One proton and two neutrons in the 0f7/2 shell with pairing and a quadrupole force: bounds on the lowest I = 7/2, T = 1/2 level

One proton and two neutrons occupy one j = 7/2 orbit, a finite basis of 16 states, as in the simplest model of ⁴³Sc on a ⁴⁰Ca core. In MeV,
H = −1.5 n₀ − 0.81 n₁ − 0.47 n₂ − 0.05 n₃ + 0.33 n₄ + 0.52 n₅ + 0.33 n₆ − 0.47 n₇,
where n_J counts the pairs of angular momentum J = 0, …, 7 (isospin 1 for even J, 0 for odd). The pair energies are those of a quadrupole–quadrupole attraction, rounded, with a further 0.5 MeV of attraction for J = 0. Bound E, the lowest of the three levels with total spin I = 7/2 and isospin T = 1/2.

After allowing for any numerical error, bounds are rounded outwards (lower ones down, upper ones up), and the certificate's collected terms down. Gaps and percentages come from the printed numbers.

⟨H⟩ depends only on the mean n_J ≥ 0, so minimizing it under any conditions that every state obeys bounds E from below. There are 3·2/2 = 3 pairs, so E ≥ 3·(−1.5) = −4.5. Written as a sum over pairs, T² fixes Y = n₀ + n₂ + n₄ + n₆ at T(T + 1)/2 + 3·3·1/8 = 3/2. Likewise I² fixes X = 2 n₁ + 6 n₂ + 12 n₃ + 20 n₄ + 30 n₅ + 42 n₆ + 56 n₇ at I(I + 1) + 3·1·j(j + 1) = 63/4 + 189/4 = 63. These sum rules give −3.09, at n₀ = 3/2, n₁ = 7/18 and n₇ = 10/9.

The square of the rank-k multipole operator (k = 2, …, 7) can't be negative. Recoupled into pairs, it is G_k = 3 + 2 Σ R_k(J) n_J ≥ 0, with R_k(J) = −8(−1)^J{7/2 7/2 J; 7/2 7/2 k} (a 6j symbol). The isovector one (k ≥ 1) is G′_k = 9 + 2 (Σ_(J even) − 3 Σ_(J odd)) R_k(J) n_J ≥ 0. The SO(5) quasi-spin Casimir gives n₀ = [(3 − v)(19 − v)/4 + t(t + 1) − 3/4]/8 at seniority v and reduced isospin t. State counting allows (v, t) = (1, 1/2) and (3, 1/2), with n₀ = 9/8 and 0, so n₀ ≤ 9/8.

Of these 14 inequalities the minimum violates three. Each step imposes the violated one that raises the bound most.
1. Imposing n₀ ≤ 9/8 gives E ≥ −2.72, at n₀ = 9/8, n₁ = 31/72, n₂ = 3/8 and n₇ = 77/72. In its place, G₃ (which was −0.010) would give −3.09 and G₅ (which was −0.00078) would give −3.09.
Now all 14 hold. For a certificate, subtract the conditions with rounded multipliers, collect terms, and give all 3 pairs the lowest coefficient:
H ≥ H − 0.99 (9/8 − n₀) − 0.31 (Y − 3/2) − 0.0063 (X − 63)
≥ −0.252 − 0.820 n₀ − 0.823 n₁ − 0.818 n₂ − 0.126 n₃ − 0.106 n₄ + 0.331 n₅ − 0.245 n₆ − 0.823 n₇
≥ −0.252 − 3·0.823 ≥ −2.73. The unrounded certificate, which isn't printed, proves the stronger −2.72.
Leaving out one group at a time, the linear program falls to −3.09 without seniority, and can spare the G′_k, the even-rank G_k or the odd-rank G_k.

Trial states in this sector bound E from above. The one of seniority 1, with n_J ≈ 1.13, 0.13, 0.07, 0.29, 0.13, 0.46, 0.18, 0.63, gives E ≤ −1.79. One of greatest G₂, with n_J ≈ 0.75, 0.42, 0.71, 0.08, 0.04, 0.01, 0.0007, 1.00, gives E ≤ −2.24. The best I = 7/2, T = 1/2 vector in 16 determinants (5 ms), with n_J ≈ 0.87, 0.36, 0.56, 0.13, 0.05, 0.04, 0.02, 0.97, gives E ≤ −2.28. The best vector's excess of 0.45 MeV over −2.73 comes from the certificate's terms (multiplier times value in the unrounded state), led by 0.99·0.251 for (9/8 − n₀) (55%), 0.697·0.129 for n₃ (20%), 1.154·0.0411 for n₅ (11%) and 0.717·0.0533 for n₄ (8%). The other 6% is rounding and smaller terms.

For O of the form a†a†a† (T1) or a†a†a (T2), the three-body terms of O†O + OO† ≥ 0 cancel, which leaves 37 matrix conditions on the n_J, of size ≤ 8. Step 1 satisfies them all, so they gain nothing.
conditions | E ≥ | gap | time
sum rules | −3.09 | 35% | <1 ms
linear program | −2.72 | 19% | <1 ms
+ T1 | −2.72 | 19% | 20 ms
+ T2 | −2.72 | 19% | 40 ms
Gaps to the upper bound are shares of the 2.29 MeV of binding below 0.01, the mean energy of all T = 1/2 states. So −2.72 ≤ E ≤ −2.28 MeV, with the lower bound from the unrounded certificate.

Nearby spins have these numbers of levels, two lower bounds and upper bound.
I | levels | linear program | + T1, T2 | E ≤
1/2 | 1 | −1.70 | −1.70 | 0.43
3/2 | 1 | −1.68 | −1.68 | 0.10
5/2 | 2 | −1.65 | −1.65 | −0.56
7/2 | 3 | −2.72 | −2.72 | −2.28
9/2 | 2 | −1.55 | −1.55 | −1.19
11/2 | 2 | −1.48 | −1.48 | −0.62
13/2 | 2 | −1.33 | −1.24 | 0.07
15/2 | 1 | −1.01 | −0.97 | 0.19
The lowest T = 1/2 level lies at or below −2.28. Run on all 10 possible spins, listed or not, the linear program proves that it has I = 7/2, the least bound among the rest being −1.70 at I = 1/2.